Ground-state bootstrap of a soft mode with two components

On the whole of ℝ², with ħ = 1, H = ½(p_x² + p_y²) + V and
  V = −(x² + y²) + 0.1(x² + y²)² − 2x²y² + 0.1(x² + y²)³ + 0.5x².
Bound the ground energy E₀ on both sides.

Bounds, including derived ones, are rounded outwards (lower ones down, upper ones up). Widths, growth factors and percentages come from the printed numbers, and keep two significant digits.

Expanded, V = 0.1x⁶ + 0.3x⁴y² + 0.3x²y⁴ + 0.1y⁶ + 0.1x⁴ − 1.8x²y² + 0.1y⁴ − 0.5x² − y². The ground state is invariant under y → −y and x → −x. The partial derivatives of V are
  V_x = 0.6x⁵ + 1.2x³y² + 0.6xy⁴ + 0.4x³ − 3.6xy² − x
  V_y = 0.6x⁴y + 1.2x²y³ + 0.6y⁵ − 3.6x²y + 0.4y³ − 2y
Stationarity, ⟨[H, O]⟩ = 0, gives
  O = xp_x: ⟨p_x²⟩ = 0.6⟨x⁶⟩ + 1.2⟨x⁴y²⟩ + 0.6⟨x²y⁴⟩ + 0.4⟨x⁴⟩ − 3.6⟨x²y²⟩ − ⟨x²⟩
  O = yp_y: ⟨p_y²⟩ = 0.6⟨x⁴y²⟩ + 1.2⟨x²y⁴⟩ + 0.6⟨y⁶⟩ − 3.6⟨x²y²⟩ + 0.4⟨y⁴⟩ − 2⟨y²⟩
So E₀ = ⟨ε⟩, with ε = 0.4x⁶ + 1.2x⁴y² + 1.2x²y⁴ + 0.4y⁶ + 0.3x⁴ − 5.4x²y² + 0.3y⁴ − x² − 2y².

Every state has ⟨O†O⟩ ≥ 0, and the ground state also has ⟨O†[H, O]⟩ ≥ 0, as O cannot lower its energy. For O = ∂_x + W, with a polynomial W, these are ⟨P⟩ ≥ 0 and ⟨N⟩ ≥ 0, where
  P = xV_x + W² − W_x, N = ½V_xx − 2WV_x + 0.5|∇W|², and likewise in the other variables.

From below:
  O = ∂_x − 0.3x + 0.4x³: P₁ = 0.76x⁶ + 1.2x⁴y² + 0.6x²y⁴ + 0.16x⁴ − 3.6x²y² − 2.11x² + 0.3
  O = ∂_y − 0.4y + 0.4y³: P₂ = 0.6x⁴y² + 1.2x²y⁴ + 0.76y⁶ − 3.6x²y² + 0.08y⁴ − 3.04y² + 0.4
  ε − 0.5P₁ − 0.5P₂ = 0.02x⁶ + 0.3x⁴y² + 0.3x²y⁴ + 0.02y⁶ + 0.22x⁴ − 1.8x²y² + 0.26y⁴ + 0.055x² − 0.48y² − 0.35
This equals −1.87 + Σ vᵀGv, where the positive pivots of G's Gaussian elimination show that it is a sum of squares:
  v = (y², x², 1), G = [0.336, −0.01, −0.545; −0.01, 0.308, −0.4175; −0.545, −0.4175, 1.52], pivots ≈ 0.34, 0.31, 0.025
  v = (xy², x³, x), G = [0.294, 0.01, −0.5; 0.01, 0.02, −0.044; −0.5, −0.044, 0.89], pivots ≈ 0.29, 0.020, 0.0026
  v = (y³, x²y, y), G = [0.02, 0.003, −0.038; 0.003, 0.28, −0.39; −0.038, −0.39, 0.61], pivots ≈ 0.020, 0.28, 0.0095
Hence E₀ ≥ −1.87.

From above:
  O = ∂_x + 2.1x: N₃ = −2.52x⁶ − 5.04x⁴y² − 2.52x²y⁴ − 0.18x⁴ + 16.92x²y² + 0.3y⁴ + 4.8x² − 1.8y² + 1.705
  O = ∂_y + 1.8y: N₄ = −2.16x⁴y² − 4.32x²y⁴ − 2.16y⁶ + 0.3x⁴ + 14.76x²y² + 0.06y⁴ − 1.8x² + 7.8y² + 0.62
  −ε − 0.18N₃ − 0.21N₄ = 0.0536x⁶ + 0.1608x⁴y² + 0.1608x²y⁴ + 0.0536y⁶ − 0.3306x⁴ − 0.7452x²y² − 0.3666y⁴ + 0.514x² + 0.686y² − 0.4371
This equals −0.5 + Σ vᵀGv:
  v = (y², 1), G = [0.0274, −0.0335; −0.0335, 0.0629], pivots ≈ 0.027, 0.022
  v = (xy², x³, x), G = [0.0366, 0.04165, −0.1326; 0.04165, 0.0536, −0.1653; −0.1326, −0.1653, 0.514], pivots ≈ 0.037, 0.0062, 1.5×10⁻⁴
  v = (y³, x²y, y), G = [0.0536, 0.0621, −0.197; 0.0621, 0.0775, −0.24; −0.197, −0.24, 0.753], pivots ≈ 0.054, 0.0056, 0.0040
Hence E₀ ≤ 0.5.

From below:
  O = ∂_x − 0.8x + 0.8x³ − 0.1xy²: P₅ = 1.24x⁶ + 1.04x⁴y² + 0.61x²y⁴ − 0.88x⁴ − 3.44x²y² − 2.76x² + 0.1y² + 0.8
  O = ∂_x − 0.6x + 0.9x³ − 0.5xy²: N₆ = −1.08x⁸ − 1.56x⁶y² + 0.12x⁴y⁴ + 0.6x²y⁶ + 8.32x⁴y² − 2.88x²y⁴ + 7.425x⁴ − 4.37x²y² + 0.425y⁴ − 2.22x² − 1.5y² − 0.32
  O = ∂_y − y − 0.1x²y + 0.8y³: P₇ = 0.61x⁴y² + 1.04x²y⁴ + 1.24y⁶ − 3.4x²y² − 1.2y⁴ + 0.1x² − 3.4y² + 1
  O = ∂_y − 0.8y − 0.5x²y + 0.9y³: N₈ = 0.6x⁶y² + 0.12x⁴y⁴ − 1.56x²y⁶ − 1.08y⁸ − 2.64x⁴y² + 8.8x²y⁴ + 0.24y⁶ + 0.425x⁴ − 6.81x²y² + 9.385y⁴ − 1.4x² − 4.76y² − 0.68
  ε − 0.53P₅ − 0.024N₆ − 0.52P₇ − 0.022N₈ = 0.02592x⁸ + 0.02424x⁶y² − 0.00552x⁴y⁴ + 0.01992x²y⁶ + 0.02376y⁸ − 0.2572x⁶ + 0.19x⁴y² + 0.21142x²y⁴ − 0.25008y⁶ + 0.57885x⁴ − 1.5541x²y² + 0.70733y⁴ + 0.49488x² − 0.14428y² − 0.92136
This equals −0.95 + 0.00113x⁶y² + Σ vᵀGv:
  v = (y⁴, x²y², x⁴, y², x², 1), G = [0.02376, 0.00996, −0.0158, −0.12504, 0.101, 0.0135; 0.00996, 0.02608, 0.011555, −0.03354, −0.0415, 0.00684; −0.0158, 0.011555, 0.02592, 0.0994, −0.13865, −0.00799; −0.12504, −0.03354, 0.0994, 0.68033, −0.61189, −0.07214; 0.101, −0.0415, −0.13865, −0.61189, 0.76743, 0.05194; 0.0135, 0.00684, −0.00799, −0.07214, 0.05194, 0.02864], pivots ≈ 0.024, 0.022, 3.3×10⁻⁴, 0.0050, 0.0016, 0.015
  v = (xy², x³, x), G = [0.0765, 0.0371, −0.172; 0.0371, 0.0201, −0.0863; −0.172, −0.0863, 0.391], pivots ≈ 0.077, 0.0021, 3.3×10⁻⁴
Hence E₀ ≥ −0.95.

Give weight 1 to x and y and weight 3 to each momentum. Both conditions, for all O up to a total weight, and stationarity, for products of two such O, form a semidefinite program in the moments. Its least and greatest ⟨H⟩ bound E₀, and its duals are checked exactly. The width between the bounds is relative to the zero-point energy, E₀ − min V ≈ 2.82.

constraints | free moments | lower | upper | width | seconds
⟨V⟩ with position moments only | 9 | −3.2749 | none | — | 0.03
weight 3, without ⟨O†[H, O]⟩ ≥ 0 | 9 | −1.68 | none | — | 0.03
weight 3 (12 operators) | 12 | −1.68 | 0.42 | 0.74 | 0.07
weight 4 (21 operators) | 21 | −0.73 | 0.10 | 0.29 | 0.1
weight 5 (33 operators) | 31 | −0.514 | −0.17 | 0.12 | 0.2
weight 6 (51 operators) | 42 | −0.4615 | −0.22 | 0.086 | 0.4
weight 7 (75 operators) | 57 | −0.45676 | −0.4533 | 0.0012 | 1
weight 8 (105 operators) | 75 | −0.4566388 | −0.45648 | 5.6×10⁻⁵ | 3
weight 9 (145 operators) | 93 | −0.45663474 | −0.45663438 | 1.3×10⁻⁷ | 9

Trial states give E₀ ≤ −0.440 (Hartree product) and E₀ ≤ −0.4566335 (44 oscillator states a variable). The bootstrap's upper bound passes the first at weight 7.

With constraints left out at weight 7, each bound's distance from the opposite end of the best interval, [−0.45663474, −0.45663438], grows by the factor in brackets:

restriction | lower | upper
momenta appear in no product | −0.546 (×710) | 0.17 (×190)
no product of two momenta | −0.4595 (×23) | −0.23 (×68)
no O above weight 3 mixes variables | −0.489 (×260) | −0.20 (×77)
⟨O†[H, O]⟩ ≥ 0 only to weight 6, stationarity kept | −0.45684 (×1.6) | −0.385 (×21)
⟨O†O⟩ only to weight 6 | −0.4577 (×8.5) | −0.438 (×5.6)

The same constraints bound other means. The further columns are uncertified.

mean of | certified at weight 7 | a loose optimum at weight 3, without ⟨O†[H, O]⟩ ≥ 0 | Hartree product state
x² | [0.8000, 0.8021] | 1.407 | 0.80
y² | [1.0443, 1.0482] | 1.65 | 1.05
x²y² | [0.8844, 0.8885] | 2.32 | 0.84
x⁴ | [1.2370, 1.2408] | 1.981 | 1.23
p_x² | [0.6331, 0.6367] | 0.81 | 0.62

The loose optimum has ⟨x⁴⟩/⟨x²⟩² = 1.00, as if |x| took a single value, while the true ratio is in [1.922, 1.939]. O = y + 0.01x²y − 0.13y³ has zero mean, ⟨O[H, O]⟩ ≤ 0.2399 and ⟨O²⟩ ≥ 0.6432, so E₁ − E₀ ≤ 0.373 (diagonalization gives 0.342). A Gaussian with variances 0.49 and 0.22, centred at (0, −0.9), gives E₀ ≤ 0.035, above the best upper bound by 17% of the zero-point energy.